The ground-state spin of Fe₆ as a triangle with a dangling site on each vertex

All 6 sites are Fe³⁺ (s = 5/2). H = Σ J Sᵢ·Sⱼ over 6 bonds (model values, cm⁻¹):
J = 50 on 1–4, 2–5, 3–6
J = 10 on 1–2, 1–3, 2–3
Without diagonalizing, which total spin from 0 to 15 has the least energy E(S)? M is the total Sᶻ.

Bounds are rounded outwards (lower ones down, upper ones up). Differences and the percentage come from the printed bounds.

Lieb–Mattis fails on the loop 1–2–3–1, with its 3 antiferromagnetic bonds. A best collinear state turns 2, 3, 4 down and frustrates 2–3, for an energy −1125 + 2×62.5 = −1000 and |M| = 0.

S(A) sums the spins on the sites A, and a ⊗ b → c gives the sizes of two spins and of their sum. In a coupled state Sᵢ acts as gᵢS(A) (projection theorem), with g = 1 at first. Joining A to B adds the energy K times the product S(A)·S(B), where K = Σ J gᵢgⱼ over the bonds between them:
  S₁ with S₄, 5/2 ⊗ 5/2 → 0: product (0 − 8.75 − 8.75)/2 = −8.75, K = 50, energy −437.5.
  S₃ with S₆, 5/2 ⊗ 5/2 → 0: product (0 − 8.75 − 8.75)/2 = −8.75, K = 50, energy −437.5.
  S₂ with S₅, 5/2 ⊗ 5/2 → 0: product (0 − 8.75 − 8.75)/2 = −8.75, K = 50, energy −437.5.
So min E ≤ −3×437.5 = −1312.5, with S = 0. A matrix-product state certifies E(0) ≤ −1356.6. Any sector with a lower bound above that is out.

Split H − 50M into solvable pieces, whose minima add up to a lower bound. M′ is a piece's own M:
  50 S₁·S₄ − 50M′ is least at 5/2 ⊗ 5/2 → 0: 50×(−8.75) − 50×0 = −437.5; likewise S₂·S₅ and S₃·S₆
  5 S(1,2,3)² is least at spin 1/2: 5×0.75 = 3.75
The pieces' fields total 50 on every site. Subtract the squares' s(s+1) terms, 131.25. The sum is −3×437.5 + 3.75 − 131.25 = −1440, so at M = S, E(S) ≥ −1440 + 50S. That reaches −1356.6 at S ≈ 1.67, and excludes S ≥ 2.

A moment bound minimizes ⟨H⟩ requiring only ⟨O†O⟩ ≥ 0 for spin polynomials O of a given degree (at degree 3, scalars and vectors on connected sites), and that S² acts as S(S+1) in the moments used. Optimality adds two facts about a sector's lowest state: ⟨[H, Sᵢ·Sⱼ×Sₖ]⟩ = 0, and ⟨[O, [H, O]]⟩ ≥ 0 for O = Σ c Sᵢ·Sⱼ. Certified bounds on E(S) (costs are for S = 0), with a dash where one wasn't run:
S | multiplets | degree 1 (4 moments, <0.1 s) ≥ | degree 2 (30, <0.1 s) ≥ | + optimality (30, <0.1 s) ≥ | + degree 3 (71, 0.1 s) ≥ | trial ≤
0 | 111 | −1443.8 | −1362.7 | −1361.6 | −1356.8 | −1356.6
1 | 315 | −1427.0 | −1341.2 | −1339.9 | −1332.7 | −1318.8
2 | 475 | −1392.9 | −1299.5 | – | – | –
The spins not listed are already excluded.

Degree 1 removes none; degree 2 removes S = 1. E(0) is enclosed to 0.2 cm⁻¹ (0.015% of 1356.6). So the ground state has S = 0, as the collinear state suggests. The lowest level of another spin lies between −1332.7 + 1356.6 = 23.9 and −1318.8 + 1356.8 = 38 cm⁻¹ higher.

Uncertified, symmetrized ⟨Sᵢ·Sⱼ⟩ at S = 0 in the last relaxation (trial state in brackets), for one bond of each symmetry class: −2.29 (−2.27) on 1–2, −8.59 (−8.59) on 1–4.